Which orbitals give the best lower bound from a few operators: two N–F σ bonds of difluoramine with its F1–N and N–F3 bonds stretched to 1.60 Å

Difluoramine (F₂HN, SMILES FNF, with its heavy atoms numbered from the left), with its F1–N and N–F3 bonds stretched from 1.38 to 1.60 Å. We keep 4 electrons in 4 delocalized RHF/cc-pVDZ orbitals, named by their main parts, and freeze the other 22. Filled in the mean field: 1 = σ(F1–N) + σ(N–F3), 2 = σ(F1–N) − σ(N–F3). Empty: 3 = σ*(F1–N) − σ*(N–F3), 4 = σ*(F1–N) + σ*(N–F3).

Let a_p and b_p remove an up and a down electron from orbital p, and E_pq = a_p†a_q + b_p†b_q. Then H = Σ h_pq E_pq + ½ Σ (pq|rs) (E_pq E_rs − δ_qr E_ps) is defined by these rounded integrals, with h_pq = h_qp and (pq|rs) = (qp|rs) = (rs|pq). Any others are set to zero. That can drop small repulsion integrals, apart from their mean field, which we add to h. With that and the rounding, this H is only a model of the active space. Energies are in millihartree.
h11 = −2259, h22 = −2156, h33 = −1753, h44 = −1667, h13 = 101, h24 = 48
(11|11) = 548, (11|22) = 524, (11|33) = 550, (11|44) = 506, (22|22) = 530, (22|33) = 514, (22|44) = 509, (33|33) = 595, (33|44) = 545, (44|44) = 599
(12|12) = 189, (13|13) = 154, (14|14) = 68, (23|23) = 102, (24|24) = 136, (34|34) = 86
(11|13) = −26, (11|24) = 7, (22|13) = 18, (22|24) = 19, (33|13) = −77, (33|24) = −34, (44|13) = −69, (44|24) = −87
(12|14) = 80, (12|23) = 111, (12|34) = 119, (13|24) = 123, (14|23) = 82, (14|34) = 48, (23|34) = 68

E₀ is the lowest energy of this finite-basis H for 4 electrons with total spin 0. ⟨H⟩ is linear in the moments γ_pq = ⟨E_pq⟩ and Γ(pq|rs) = ⟨E_pq E_rs⟩ − δ_qr γ_ps, the spin-free one- and two-electron reduced density matrices (RDMs). As H is real, we can take the state to be real, with γ_pq = γ_qp and Γ(pq|rs) = Γ(rs|pq) = Γ(qp|sr). Minimizing ⟨H⟩ over all values of the moments that meet a chosen set of necessary conditions is a semidefinite program, and gives a lower bound (the variational 2-RDM method, or bootstrap).

Our operators are the excitations E_pq, the triplet excitations M_pq = √6 b_p†a_q, the singlet pairs S_pq = b_q a_p + b_p a_q, the triplet pairs T_pq = √6 a_q a_p, the hole pairs S† and T†, and c_p = √2 a_p and c†. The square roots only clear fractions. Averaging a state over all directions of its spin leaves γ and Γ unchanged, so we always do so, for trial states too. Then γ and Γ determine the averages of our operators' products. Normal ordering gives
⟨E_pq†E_rs⟩ = δ_pr γ_qs + Γ(qp|rs)
⟨S_pq†S_rs⟩ = Γ(pr|qs) + Γ(ps|qr)
For holes, add 2δ_pq w_rs + 2δ_rs w_pq − δ_ps w_rq − δ_rq w_ps to each Γ(pq|rs), where w = δ − γ.

The N-representability conditions that we impose are:
- Sum rules, two for the number of electrons and one for the total spin: Σ γ_pp = 4, Σ_r Γ(pq|rr) = 3γ_pq and Σ_r Γ(pr|rq) = 0.
- Box bounds: 0 ≤ γ_pp ≤ 2, 0 ≤ Γ(pp|qq) ≤ 4, and any other γ is within ±1 and Γ within ±2.
- ⟨A†A⟩ ≥ 0 for each single operator A above.
- The square O†O has ⟨O†O⟩ ≥ 0 for every real combination O of the operators in a chosen basis, so that their moment matrix ⟨A†B⟩ is positive semidefinite. It has a block for each type of operator, and the constant 1 counts as type E. Complete blocks give the P (S, T), Q (S†, T†) and G (E, M) conditions.

This H is small enough to diagonalize, so we do that first. To make a trial state, we take the main kets of the exact lowest state, and optimize and round their amplitudes. This trial state, which we don't normalize, gives an upper bound. In its kets, pq creates the singlet pair a_p†b_q† + a_q†b_p†, and pp creates a_p†b_p†.
ψ = 100|11 22⟩ − 12|22 33⟩ − 11|11 44⟩ − 9|11 33⟩ + 8|12 34⟩ − 6|22 44⟩ − 3|11 24⟩ + 3|33 44⟩ − |13 24⟩
Its energy is U ≈ −6118.327, and its correlation energy, counted from its first ket, is 84. The orbitals hold 1.94, 1.93, 0.07 and 0.06 electrons. By the gap we mean U minus the lower bound, and by a gain or loss a rise or fall of the lower bound. We also solve with complete blocks beforehand, and use that bound and E₀ to judge our progress and decide when to stop.

We start with these operators in the basis:
Complete blocks: M, T†
The bound is then −6384.5.

A complete block is the same condition in any orbitals, but a few operators are not, and nor are the box bounds. We add up to 10 operators in these orbitals, and then start again in localized orbitals and atom-centred orbitals that span the same space. To set that budget, we made a first run in each set of orbitals, not shown here. Each could go past 9 operators while its gap was still large, but had to stop once it had 21 or more. They added 21, 14 and 10 respectively. We took the smallest number, but at least 9. At each step we look for single operators or small groups that would rule out the current minimizer, and shortlist them, mainly by cheap estimates that use ψ. We try each candidate by solving again, and keep the one that raises the bound most per operator. Those that we show or work through are picked afterwards: the winner, and a sample that favours large gains and violations. Choices are made before rounding, and ties or very near ties are broken arbitrarily. Gains, losses and computed bounds follow from the rounded gaps, so a very small gain or loss shows as zero. Moments, matrix entries, weights and other diagnostics are each rounded from unrounded values, so they can disagree in the last digits, or show as zero when small. Numbers are computed in floating point unless they are called proved. Proved bounds are rounded outwards, and the windows between them come from the printed numbers, as do percentages. By the minimizer we mean the optimal moments, taken near their analytic centre if they aren't unique.

The dual solution is a certificate: it writes ⟨H⟩ as the bound plus nonnegative terms, such as weighted squares. A term's slack is its value in ψ, so the slacks add up to the gap and show where the bound, or ψ, falls short. In a tight certificate, an operator's square can therefore have a large weight only if the operator nearly annihilates ψ. A certificate's split into squares isn't unique, so squares that we quote in different places can come from different splits. If a square averages to −v at the minimizer, forcing it up to zero should raise the bound by about kv²/2, where k is its stiffness. A new operator often gains more than that, since it allows other squares too. One extra solve gives the stiffness of every square: 1/k = gᵀ(∇²Φ)⁻¹g, where g is the gradient of that average with respect to the independent moments, and Φ = −μ Σ log det is the interior-point solver's barrier, summed over the blocks and scalar inequalities, at the central path's point with μ = gap/200.

Step 1. The gap is 266.2. We try 22 candidates, and show 7.
Terms with most slack, taking at most one from each block: the square of M23 + 0.86 M14 − 0.62 M32 − 0.61 M41 + … with weight 36 has 94.
(a) The minimizer has Γ(11|22) = 1.69 (3.77 in ψ) and Γ(13|24) = −1.25 (−0.19 in ψ; coefficient 246 in ⟨H⟩, counting every term with this moment). For A = S12† and B = S34†,
⟨A†A⟩ = 2 − γ11 − γ22 + Γ(11|22) + Γ(12|21) = 0.33
⟨A†B⟩ = Γ(13|24) + Γ(14|23) = −1.28, ⟨B†B⟩ = 2 − γ33 − γ44 + Γ(33|44) + Γ(34|43) = 0.83
So O = A + 0.8B has ⟨O†O⟩ = −1.2, against 0.76 in ψ.
Adding S12† and S34† would give the enlarged matrix the lowest eigenvalue −0.72, whose eigenvector's square has stiffness 87, which suggests a gain of 23. They gain 8.3.
(b) The minimizer has Γ(12|34) = −1.08 (−0.05 in ψ; coefficient 238 in ⟨H⟩) and γ33 = 0.75 (0.07 in ψ). For A = S13†, B = S24† and C = S22†,
⟨A†A⟩ = 2 − γ11 − γ33 + Γ(11|33) + Γ(13|31) = 0.39
⟨A†B⟩ = Γ(12|34) + Γ(14|32) = −1.04, ⟨B†B⟩ = 2 − γ22 − γ44 + Γ(22|44) + Γ(24|42) = 0.46
⟨A†C⟩ = 2Γ(12|32) = −0.37, ⟨B†C⟩ = −2γ24 + 2Γ(22|24) = −0.24, ⟨C†C⟩ = 4 − 4γ22 + 2Γ(22|22) = 1.42
So O = A + 0.9B + 0.3C has ⟨O†O⟩ = −1.3, against 0.01 in ψ.
Adding S13†, S22† and S24† would give eigenvalue −0.70 and stiffness 630, so we expect 154. They gain 125.0.
Gains from other candidates: E13, E24 and E42 → 55.7; E21 and E34 → 25.1; S12 and S34 → 6.1; S13, S22 and S24 → 93.0; S13 and S24 → 64.3.
We keep S13†, S22† and S24†. Since S22† puts an electron into the nearly full σ(F1–N) − σ(N–F3), it nearly annihilates ψ, and its square averages to only 0.079 there. The new certificate has S22† in the square of S13† + 0.79 S24† + 0.38 S22†, with weight 261.

Step 2. The gap is 141.2. We try 17 candidates, and show 9.
add | lowest eigenvector of the enlarged matrix | eigenvalue −v | eigenvector's square in ψ | k | kv²/2 | gain
E12, E43 | 0.7 E12 + 0.7 E43 | −0.13 | 0.044 | 520 | 4.4 | 4.0
E13, E24, E31 | 0.8 E24 + 0.5 E31 + 0.4 E13 | −0.52 | 0.26 | 300 | 41 | 34.5
E13, E24, E42 | 0.8 E13 + 0.5 E42 + 0.4 E24 | −0.52 | 0.27 | 300 | 41 | 36.4
E13, E42 | 0.9 E13 + 0.5 E42 | −0.37 | 0.31 | 270 | 18 | 20.3
E21, E34 | 0.7 E21 + 0.7 E34 | −0.13 | 0.042 | 490 | 4.1 | 4.2
E24, E31 | 0.9 E24 + 0.5 E31 | −0.38 | 0.31 | 300 | 22 | 22.7
S12, S34 | 0.9 S34 + 0.5 S12 | −0.33 | 0.19 | 430 | 23 | 20.8
S11† | 0.6 S24† + 0.6 S13† + 0.4 S11† + 0.3 S22† | −0.12 | 0.026 | 750 | 5.4 | 17.1
S12†, S34† | 0.9 S12† + 0.5 S34† | −0.34 | 0.18 | 710 | 41 | 40.2
We keep S12† and S34†. To see why S12† and S34† go together, note that S12†|12 34⟩ = −2 S34†|11 22⟩ and S12†|13 24⟩ = S34†|11 22⟩. In ψ, |12 34⟩, |13 24⟩ and |11 22⟩ have amplitudes 8, −1 and 100, so they cancel in S12† + 0.17 S34†. Its square averages to 0.00005 in ψ, against 0.056 for S12† alone. The new certificate has S34† in the square of S12† + 0.36 S34†, with weight 206, and its cross terms with S34† supply 146 of the coefficient 246 of Γ(13|24) in ⟨H⟩.

Step 3. The gap is 101.0. We try 22 candidates, and show 9.
Terms with most slack: the square of M21 − 0.77 M12 − 0.75 M23 + 0.67 M34 + … with weight 40 has 29; the square of S12† + 0.36 S34† with weight 206 has 14; the square of T14† − 0.83 T23† + 0.41 T12† + … with weight 20 has 8.
add | eigenvector | −v | in ψ | k | kv²/2 | gain
E24, E31 | 0.9 E24 + 0.4 E31 | −0.23 | 0.20 | 270 | 7.1 | 7.5
S12, S34 | S34 + 0.3 S12 | −0.060 | 0.044 | 370 | 0.7 | 0.9
S14, S23 | 0.7 S23 + 0.7 S14 | −0.10 | 0.005 | 510 | 2.6 | 5.0
S23, S34 | 0.9 S23 − 0.3 S34 | −0.019 | 0.038 | 440 | 0.1 | 0.5
S11† | 0.7 S24† + 0.6 S13† + 0.4 S11† + 0.2 S22† | −0.11 | 0.026 | 740 | 4.5 | 10.8
S11†, S33†, S44† | 0.6 S11† + 0.6 S22† + 0.3 S24† + 0.3 S13† + … | −0.35 | 0.088 | 260 | 16 | 21.3
S11†, S44† | 0.6 S13† + 0.5 S11† + 0.5 S22† + 0.4 S24† + … | −0.19 | 0.082 | 410 | 7.4 | 11.7
S14†, S23† | 0.7 S14† + 0.6 S23† + 0.4 S12† + 0.04 S34† | −0.14 | 0.004 | 990 | 10 | 17.5
S23† | 0.8 S23† + 0.6 S12† + 0.2 S34† | −0.012 | 0.038 | 1900 | 0.1 | 0.4
We keep S11†, which puts a singlet pair into σ(F1–N) + σ(N–F3). Since S11† puts an electron into the nearly full σ(F1–N) + σ(N–F3), it nearly annihilates ψ, and its square averages to only 0.071 there. The new certificate has S11† in the square of S13† + 0.92 S24† + 0.3 S22† + 0.13 S11†, with weight 263, and its cross terms with S11† supply 130 of the coefficient 160 of Γ(12|14) in ⟨H⟩.

Step 4. The gap is 90.2. We try 21 candidates, and show 10.
Slack in each block or other part of the certificate, leaving out any that rounds to zero: single operators 4, M 66, S† 14, T† 6.
(a) The minimizer has Γ(13|24) = −0.93 (−0.19 in ψ; coefficient 246 in ⟨H⟩), Γ(34|43) = −0.11 (0.03 in ψ; coefficient 86 in ⟨H⟩), Γ(11|22) = 3.49, Γ(12|21) = −1.67, Γ(14|23) = 0.33 and Γ(33|44) = 0.21. For O = S34 + 0.3 S12,
⟨O†O⟩ = [Γ(33|44) + Γ(34|43)] + 0.09[Γ(11|22) + Γ(12|21)] + 0.6[Γ(13|24) + Γ(14|23)] = 0.100 + 0.164 − 0.360 = −0.096, against 0.033 in ψ.
Adding S12 and S34 would give eigenvalue −0.087 and stiffness 800, so we expect 3.0. They gain 3.6.
(b) The minimizer has Γ(13|24) = −0.93 (−0.19 in ψ; coefficient 246 in ⟨H⟩). For A = E13, B = E24, C = E31 and D = E42,
⟨A†A⟩ = γ33 + Γ(13|31) = 0.13
⟨A†B⟩ = Γ(13|42) = −0.03, ⟨B†B⟩ = γ44 + Γ(24|42) = 0.13
⟨A†C⟩ = Γ(13|13) = −0.38, ⟨B†C⟩ = Γ(13|24) = −0.93, ⟨C†C⟩ = γ11 + Γ(13|31) = 1.74
⟨A†D⟩ = Γ(13|24) = −0.93, ⟨B†D⟩ = Γ(24|24) = −0.38, ⟨C†D⟩ = Γ(13|42) = −0.03, ⟨D†D⟩ = γ22 + Γ(24|42) = 1.74
So O = A + B + 0.6C + 0.6D has ⟨O†O⟩ = −1.7, against 0.60 in ψ.
Adding E13, E24, E31 and E42 would give eigenvalue −0.64 and stiffness 190, so we expect 39. They gain 29.6.
(c) The minimizer has Γ(13|42) = −0.03 (0.04 in ψ; coefficient 246 in ⟨H⟩) and γ33 = 0.20 (0.07 in ψ). For A = S14† and B = S23†,
⟨A†A⟩ = 2 − γ11 − γ44 + Γ(11|44) + Γ(14|41) = 0
⟨A†B⟩ = Γ(12|43) + Γ(13|42) = −0.064, ⟨B†B⟩ = 2 − γ22 − γ33 + Γ(22|33) + Γ(23|32) = 0
So O = A + B has ⟨O†O⟩ = −0.13, against 0.009 in ψ.
Adding S14† and S23† would give eigenvalue −0.092 and stiffness 1400, so we expect 5.9. They gain 12.8, and separately they gain 1.2 and 3.7.
Gains from other candidates: E13, E24 and E31 → 16.9; E13 and E42 → 10.1; E24 and E31 → 9.8; S11, S22, S33 and S44 → 0.2; S23† → 3.7; S33† and S44† → 10.5; S44† → 0.9.
We keep E13, E24, E31 and E42.

With 10 operators added, the bound is −6178.9 and the gap is 60.6.

The sum-of-squares certificate for the conditions that we chose, rounded to rational numbers and verified in exact arithmetic, proves E₀ ≥ −6179.0. These are some of its main squares:
weight | operator | slack
118 | M13 − 0.49 M22 − 0.4 M44 − 0.3 M24 + … | 8
96 | M24 + 0.4 M22 + 0.36 M44 − 0.21 M42 + … | 10
66 | M23 + 0.49 M14 − 0.36 M21 − 0.36 M34 + … | 10
Note that M24|11 44⟩ = −M42|11 22⟩. These kets have amplitudes −11 and 100 in ψ, so they cancel in M24 − 0.11 M42. Its square averages to 0.038 in ψ, against 0.11 for M24 alone.

With the trial state, we have proved −6179.0 ≤ E₀ ≤ −6118.3, a window of 60.7, or 72% of ψ's correlation energy. Our earlier diagonalization gave E₀ ≈ −6119.2, so the lower bound is off by 59.8 and the upper by 0.9.

Now take localized orbitals. In terms of the first set of orbitals χ, they are:
1 = σ(F1–N) ≈ 0.71χ1 + 0.71χ2
2 = σ(N–F3) ≈ 0.71χ1 − 0.71χ2
3 = σ*(F1–N) ≈ 0.71χ3 + 0.71χ4
4 = σ*(N–F3) ≈ −0.71χ3 + 0.71χ4
The integrals are rounded afresh, so E₀ may change a little:
h11 = −2208, h22 = −2208, h33 = −1710, h44 = −1710, h12 = −52, h13 = 74, h14 = −26, h23 = 26, h24 = −74, h34 = 43
(11|11) = 721, (11|22) = 343, (11|33) = 638, (11|44) = 401, (22|22) = 721, (22|33) = 401, (22|44) = 638, (33|33) = 657, (33|44) = 485, (44|44) = 657
(12|12) = 7, (13|13) = 217, (14|14) = 13, (23|23) = 13, (24|24) = 217, (34|34) = 26
(11|12) = 5, (11|13) = 100, (11|14) = −7, (11|23) = −24, (11|24) = 91, (11|34) = −12, (22|12) = 5, (22|13) = −91, (22|14) = 24, (22|23) = 7, (22|24) = −100, (22|34) = −12, (33|12) = 8, (33|13) = −9, (33|14) = −4, (33|23) = −16, (33|24) = 124, (44|12) = 8, (44|13) = −124, (44|14) = 16, (44|23) = 4, (44|24) = 9
(12|13) = −14, (12|14) = 8, (12|23) = −8, (12|24) = 14, (12|34) = −10, (13|14) = −13, (13|23) = −4, (13|24) = −50, (13|34) = −11, (14|23) = −9, (14|24) = −4, (14|34) = −15, (23|24) = −13, (23|34) = 15, (24|34) = 11

As before, we first diagonalize H, solve with complete blocks, and make a trial state:
ψ = 100|11 22⟩ − 18|11 44⟩ − 18|22 33⟩ + 3|33 44⟩ + 2|11 24⟩ − 2|12 34⟩ − 2|13 22⟩ + |11 34⟩ + |13 24⟩ + |22 34⟩
Its energy is U ≈ −6116.217, and its correlation energy, counted from its first ket, is 84. The orbitals hold 1.93, 1.93, 0.07 and 0.07 electrons.

With the same starting basis, the bound is −6346.9.

Step 1. The gap is 230.7. We try 22 candidates, and show 13.
Slack by part: single operators 1, M 207, T† 23.
(a) The minimizer has Γ(22|22) = 0.43 (1.93 in ψ), Γ(24|24) = −1 (−0.35 in ψ; coefficient 217 in ⟨H⟩) and Γ(44|44) = 0.91. For O = S22 + 0.8 S44,
⟨O†O⟩ = 2Γ(22|22) + 1.28Γ(44|44) + 3.2Γ(24|24) = 0.86 + 1.16 − 3.20 = −1.18, against 2.8 in ψ.
Adding S22 and S44 would give eigenvalue −0.71 and stiffness 290, so we expect 73. They gain 39.9.
(b) The minimizer has Γ(11|11) = 0.43 (1.93 in ψ) and Γ(11|13) = −0.71 (−0.04 in ψ; coefficient 200 in ⟨H⟩). For A = S11†, B = S13† and C = S33†,
⟨A†A⟩ = 4 − 4γ11 + 2Γ(11|11) = 0.87
⟨A†B⟩ = −2γ13 + 2Γ(11|13) = −1.41, ⟨B†B⟩ = 2 − γ11 − γ33 + Γ(11|33) + Γ(13|31) = 0
⟨A†C⟩ = 2Γ(13|13) = −2, ⟨B†C⟩ = −2γ13 + 2Γ(13|33) = 0.18, ⟨C†C⟩ = 4 − 4γ33 + 2Γ(33|33) = 1.82
So O = A + 0.9B + 0.6C has ⟨O†O⟩ = −3.2, against 0.74 in ψ.
Adding S11†, S13† and S33† would give eigenvalue −1.5 and stiffness 340, so we expect 383, except that a gain can't exceed the gap. They gain 137.8.
Gains from other candidates: E13, E24 and E31 → 66.4; E13, E24 and E42 → 66.4; S11 and S33 → 39.9; S13 and S24 → 54.6; S13 and S44 → 37.7; S22 and S24 → 60.7; S24 and S33 → 37.7; S11† and S13† → 89.5; S11† and S33† → 69.1; S22† and S24† → 89.5; S22†, S24† and S44† → 137.8.
We keep S11†, S13† and S33†. Note that S11†|22 33⟩ = S33†|11 22⟩. These kets have amplitudes −18 and 100 in ψ, so they cancel in S11† + 0.18 S33†. Its square averages to 0.0009 in ψ, against 0.13 for S11† alone. The new certificate has S33† in the square of S11† + 0.82 S13† + 0.28 S33†, with weight 137, and its cross terms with S33† supply 156 of the coefficient 217 of Γ(13|13) in ⟨H⟩.

Step 2. The gap is 92.9. We try 22 candidates, and show 7.
Terms with most slack: the square of M23 − 0.5 M14 + 0.41 M12 + 0.3 M24 + … with weight 65 has 20; the square of T23† + 0.98 T14† + 0.25 T24† − 0.2 T34† + … with weight 20 has 13.
The off-diagonal moments that lower the minimizer's energy most, relative to ψ, are Γ(13|24) = 0.72 (0.08 in ψ; coefficient −100 in ⟨H⟩), Γ(24|24) = −0.61 (−0.35 in ψ; coefficient 217 in ⟨H⟩) and Γ(22|24) = 0.25 (0.04 in ψ; coefficient −200 in ⟨H⟩).
add | eigenvector | −v | in ψ | k | kv²/2 | gain
E13, E22, E31, E42 | 0.9 E13 − 0.3 E42 + 0.3 E31 + 0.1 E22 | −0.24 | 0.24 | 540 | 16 | 16.7
E13, E24, E31, E42 | 0.6 E24 − 0.6 E13 + 0.4 E42 − 0.3 E31 | −0.61 | 0.19 | 280 | 52 | 40.7
E13, E24, E42 | 0.7 E13 − 0.6 E24 − 0.4 E42 | −0.31 | 0.19 | 640 | 31 | 28.9
S11, S13, S33 | 0.7 S33 + 0.7 S13 + 0.2 S11 | −0.21 | 0.047 | 550 | 12 | 13.0
S13, S24 | 0.7 S13 − 0.7 S24 | −0.074 | 0.0047 | 2100 | 5.7 | 5.6
S22†, S44† | 0.8 S22† + 0.4 S11† + 0.3 S44† − 0.2 S13† + … | −0.29 | 0.11 | 280 | 12 | 16.0
S24† | 0.7 S24† + 0.5 S11† − 0.4 S13† + 0.2 S33† | −0.12 | 0.027 | 1200 | 8.6 | 6.0
We keep E13, E24, E31 and E42. Note that E13|22 33⟩ = E31|11 22⟩. These kets have amplitudes −18 and 100 in ψ, so they cancel in E13 + 0.18 E31. Its square averages to 0.0049 in ψ, against 0.067 for E13 alone. The new certificate has E31 in the square of E24 − 0.54 E13 + 0.34 E42 − 0.2 E31, with weight 98, and its cross terms with E31 supply −40 of the coefficient −100 of Γ(13|24) in ⟨H⟩.

Step 3. The gap is 52.2. We try 26 candidates, and show 8.
Terms with most slack: the square of M34 − 0.68 M44 − 0.6 M24 + 0.42 M21 + … with weight 33 has 12; the square of S11† + 0.47 S13† + 0.27 S33† with weight 135 has 5; the square of E24 − 0.54 E13 + 0.34 E42 − 0.2 E31 with weight 98 has 5.
(a) The minimizer has Γ(22|22) = 1.65 (1.93 in ψ), Γ(24|24) = −0.56 (−0.35 in ψ; coefficient 217 in ⟨H⟩), γ22 = 1.795, γ44 = 0.21 and Γ(44|44) = 0.16. For O = S22† + 0.3 S44†,
⟨O†O⟩ = [4 − 4γ22 + 2Γ(22|22)] + 0.09[4 − 4γ44 + 2Γ(44|44)] + 1.2Γ(24|24) = 0.12 + 0.31 − 0.67 = −0.24, against 0.057 in ψ.
Adding S22† and S44† would give eigenvalue −0.33 and stiffness 280, so we expect 15. They gain 22.6, and separately they gain 2.2 and 1.7.
(b) The minimizer has Γ(24|24) = −0.564 (−0.35 in ψ; coefficient 217 in ⟨H⟩), Γ(22|24) = 0.28 (0.04 in ψ; coefficient −200 in ⟨H⟩), γ24 = 0.15, γ44 = 0.210 and Γ(24|42) = −0.007. For O = E24 + 0.3 E42 − 0.1 E22,
⟨O†O⟩ = [γ44 + Γ(24|42)] + 0.09[γ22 + Γ(24|42)] + 0.01[γ22 + Γ(22|22)] + 0.6Γ(24|24) − 0.2[γ24 + Γ(22|24)] − 0.06Γ(22|24) = 0.203 + 0.161 + 0.034 − 0.338 − 0.086 − 0.017 = −0.043, against 0.057 in ψ.
Adding E22 would give eigenvalue −0.10 and stiffness 1600, so we expect 8.0. It gains 9.0.
Gains from other candidates: E14 → 0.6; S11, S13 and S33 → 14.5; S22† → 2.2; S22† and S24† → 22.1; S24† → 5.0; S34† → 1.5.
We keep S22† and S44†. Note that S22†|11 44⟩ = S44†|11 22⟩. These kets have amplitudes −18 and 100 in ψ, so they cancel in S22† + 0.18 S44†. Its square averages to 0.0009 in ψ, against 0.13 for S22† alone. The new certificate has S44† in the square of S22† + 0.24 S44† − 0.21 S13† + 0.05 S11† + …, with weight 153, and its cross terms with S44† supply 145 of the coefficient 217 of Γ(24|24) in ⟨H⟩.

Step 4. The gap is 29.56. We try 18 candidates.
As a check, we then solve for each operator not yet in block E, with these gains: the constant → 3.60; E11 → 3.38; E12 → 0.40; E14 → 0.35; E21 → 0.43; E22 → 4.43; E23 → 0.00; E32 → 0.01; E33 → 0.00; E34 → 0.52; E41 → 0.10; E43 → 0.55; E44 → 0.07.
And for each not yet in block S†: S12† → 0.54; S14† → 0.56; S23† → 0.63; S24† → 8.28; S34† → 1.80.
The best of these is also the best of our candidates. We keep S24†, which puts a singlet pair into σ(N–F3) and σ*(N–F3). The new certificate has S24† in the square of S24† − 0.39 S22† − 0.11 S13† + 0.013 S33† + …, with weight 230, and its cross terms with S24† supply 12 of the coefficient 30 of Γ(23|43) in ⟨H⟩.

With 10 operators added, the bound is −6137.50 and the gap is 21.28.

The sum-of-squares certificate for the conditions that we chose, rounded to rational numbers and verified in exact arithmetic, proves E₀ ≥ −6137.50. These are some of its main squares:
weight | operator | slack
85 | E24 − 0.64 E13 + 0.27 E42 − 0.23 E31 | 2.4
66 | M13 − 0.35 M33 − 0.22 M31 + 0.17 M43 + … | 1.9
64 | M24 + 0.44 M44 − 0.22 M42 + 0.22 M33 + … | 2.2

With the trial state, we have proved −6137.50 ≤ E₀ ≤ −6116.21, a window of 21.29, or 25% of ψ's correlation energy. Our earlier diagonalization gave E₀ ≈ −6116.91, so the lower bound is off by 20.59 and the upper by 0.70.

Now take atom-centred orbitals. In terms of the first set of orbitals χ, they are:
1 = p(F1→N) ≈ 0.55χ1 + 0.58χ2 + 0.45χ3 + 0.40χ4
2 = sp(N→F1) ≈ 0.45χ1 + 0.40χ2 − 0.55χ3 − 0.58χ4
3 = sp(N→F3) ≈ 0.45χ1 − 0.40χ2 − 0.55χ3 + 0.58χ4
4 = p(F3→N) ≈ 0.55χ1 − 0.58χ2 + 0.45χ3 − 0.40χ4
The integrals are rounded afresh, so E₀ may change a little:
h11 = −1956, h22 = −1963, h33 = −1963, h44 = −1956, h12 = −256, h13 = −9, h14 = −4, h23 = −95, h24 = −9, h34 = −256
(11|11) = 995, (11|22) = 432, (11|33) = 349, (11|44) = 236, (22|22) = 801, (22|33) = 691, (22|44) = 349, (33|33) = 801, (33|44) = 432, (44|44) = 995
(12|12) = 11, (23|23) = 51, (34|34) = 11
(11|12) = −4, (11|13) = −6, (11|23) = 12, (11|24) = 2, (11|34) = −3, (22|12) = 8, (22|23) = 14, (22|34) = −7, (33|12) = −7, (33|23) = 14, (33|34) = 8, (44|12) = −3, (44|13) = 2, (44|23) = 12, (44|24) = −6, (44|34) = −4
(12|23) = 3, (13|23) = −2, (23|24) = −2, (23|34) = 3

As before, we first diagonalize H, solve with complete blocks, and make a trial state:
ψ = 50|12 34⟩ + 48|11 34⟩ + 48|12 44⟩ + 42|11 44⟩ + 24|11 33⟩ + 24|22 44⟩ + 22|12 33⟩ + 22|22 34⟩ + 9|22 33⟩ − 4|14 22⟩ − 4|14 33⟩ + 3|11 24⟩ + 3|13 44⟩ + 2|14 23⟩
Its energy is U ≈ −6119.170, and its correlation energy, counted from the determinant of its most occupied natural orbitals, is 86. The orbitals hold 1.22, 0.78, 0.78 and 1.22 electrons.

With the same starting basis, the bound is −6270.4.

In tables, O combines the new operators, and perhaps some already in the basis, so that its square has a negative average at the minimizer.

Steps 1 to 3, showing only what we keep:
step | gap | add | O | ⟨O†O⟩ | in ψ | gain
1 | 151.2 | S11†, S12† | S11† + 0.4 S12† | −0.26 | 0.006 | 46.6
2 | 104.6 | E22, E43, E44 | E44 − 0.9 E22 − 0.4 E43 | −0.76 | 0.32 | 44.9
3 | 59.7 | 1 | E44 − 0.5 E43 − 0.7 | −0.050 | 0.058 | 16.6

Step 4. The gap is 43.1. We try 26 candidates, and show 9.
Terms with most slack: the square of E44 − 0.5 E43 − 0.26 E22 − 0.55 with weight 271 has 17; the square of M42 + 0.92 M31 + 0.28 M34 + 0.23 M43 + … with weight 25 has 11.
Off the diagonal, the energy is lowered most by γ23 = 0.09 (0.05 in ψ; coefficient −190 in ⟨H⟩) and Γ(23|23) = −0.11 (0.00 in ψ; coefficient 51 in ⟨H⟩).
add | eigenvector | −v | in ψ | k | kv²/2 | gain
E11 | 0.6 E44 − 0.5 E22 − 0.4 E11 + 0.4 + … | −0.026 | 0.025 | 2600 | 0.9 | 2.6
E11, E34 | 0.7 E44 − 0.5 E22 − 0.4 E11 + 0.3 E34 + … | −0.084 | 0.015 | 1700 | 6.0 | 26.5
E12 | 0.8 E44 − 0.5 E22 − 0.3 E43 − 0.3 E12 | −0.010 | 0.057 | 3100 | 0.2 | 0.4
E12, E34 | 0.6 E44 − 0.6 E22 − 0.4 E12 + 0.3 E34 + … | −0.10 | 0.040 | 1400 | 7.0 | 21.2
E21 | 0.7 E44 − 0.4 E22 − 0.4 E43 + 0.2 E21 + … | −0.015 | 0.035 | 19000 | 2.1 | 4.4
E34 | 0.7 E44 − 0.3 E22 + 0.2 E34 − 0.6 + … | −0.040 | 0.020 | 18000 | 14 | 20.8
S11, S12 | 0.8 S11 − 0.6 S12 | −0.17 | 0.013 | 1100 | 16 | 14.3
S34† | 0.9 S11† + 0.4 S12† − 0.09 S34† | −0.011 | 0.015 | 4500 | 0.3 | 0.7
S34†, S44† | 0.9 S44† + 0.3 S34† + 0.3 S11† + 0.1 S12† | −0.19 | 0.007 | 580 | 10 | 12.0
We keep E34, which moves an electron from p(F3→N) to sp(N→F3).

Step 5. The gap is 22.32. We try 25 candidates, and show 9.
Slack by part: E 3.0, M 17.1, S† 1.0, T† 1.2.
Terms with most slack: the square of M13 − 0.3 M14 − 0.24 M12 − 0.23 M43 + … with weight 37 has 7; the square of E44 − 0.41 E43 + 0.25 E34 − 0.94 + … with weight 434 has 3.1.
Off the diagonal, the energy is lowered most by γ23 = 0.11 (0.05 in ψ; coefficient −190 in ⟨H⟩) and Γ(23|23) = −0.07 (0.00 in ψ; coefficient 51 in ⟨H⟩).
add | eigenvector | −v | in ψ | k | kv²/2 | gain
E11 | 0.4 E11 + 0.3 E22 + 0.2 E44 − 0.8 + … | −0.0080 | 0.0028 | 140000 | 4.5 | 5.69
E11, E33 | 0.7 E33 − 0.4 E11 + 0.4 E43 − 0.2 E22 + … | −0.088 | 0.019 | 1500 | 5.8 | 5.69
E12 | 0.5 E44 − 0.3 E43 + 0.3 E12 − 0.7 + … | −0.0072 | 0.0094 | 12000 | 0.31 | 0.41
E33 | 0.7 E33 + 0.4 E43 − 0.4 E44 − 0.3 + … | −0.042 | 0.0067 | 4400 | 3.9 | 5.69
S11, S12 | 0.8 S11 − 0.7 S12 | −0.12 | 0.009 | 1100 | 7.9 | 6.20
S14† | 0.9 S11† + 0.4 S12† − 0.2 S14† | −0.0089 | 0.017 | 2600 | 0.10 | 0.36
S22†, S33†, S34† | 0.7 S33† + 0.6 S34† + 0.2 S12† + 0.2 S22† + … | −0.12 | 0.026 | 550 | 4.0 | 3.95
S24† | 0.9 S11† + 0.4 S12† + 0.1 S24† | −0.0056 | 0.011 | 9700 | 0.15 | 0.42
S33†, S34† | 0.7 S33† + 0.6 S34† + 0.3 S11† + 0.1 S12† | −0.10 | 0.018 | 720 | 3.6 | 3.50
We keep E11, which counts the electrons in p(F1→N). The sum E11 + E22 counts the electrons in p(F1→N) and sp(N→F1) together, and that number fluctuates much less than its parts: its variance is 0.0042 in ψ, against 0.31 for E11 alone. The new certificate has E11 in the square of E11 + 0.87 E22 + 0.52 E44 − 2.37 + …, with weight 197.

Steps 6 and 7, showing only what we keep:
step | gap | add | O | ⟨O†O⟩ | in ψ | gain
6 | 16.63 | E12 | E22 − 0.9 E44 + 0.7 E12 − 0.4 E34 | −0.050 | 0.087 | 1.71
7 | 14.92 | E21 | E12 + E22 − 0.9 E11 − 0.4 E21 − 0.2 E43 | −0.032 | 0.015 | 3.32

With 10 operators added, the bound is −6130.77 and the gap is 11.60.

The sum-of-squares certificate for the conditions that we chose, rounded to rational numbers and verified in exact arithmetic, proves E₀ ≥ −6130.78. These are some of its main squares:
weight | operator | slack
398 | E44 − 0.46 E43 + 0.22 E34 − 1.04 + … | 0.6
384 | E11 − 0.43 E12 + 0.2 E21 − 1.13 + … | 0.4
32 | M11 − 0.78 M12 + 0.68 M21 + 0.66 M33 + … | 1.0

With the trial state, we have proved −6130.78 ≤ E₀ ≤ −6119.17, a window of 11.61, or 14% of ψ's correlation energy. Our earlier diagonalization gave E₀ ≈ −6120.41, so the lower bound is off by 10.37 and the upper by 1.24.

Each set of orbitals has its own trial state, and complete blocks would leave them gaps of 2.440, 2.284 and 2.859. So to compare them, we give how far each gap is above that:
operators added, at most | delocalized orbitals | localized orbitals | atom-centred orbitals
0 | 263.8 | 228.4 | 148.3
2 | 263.8 | 228.4 | 101.7
4 | 138.8 | 90.6 | 101.7
6 | 87.8 | 90.6 | 40.2
8 | 87.8 | 49.9 | 13.77
10 | 58.2 | 19.00 | 8.74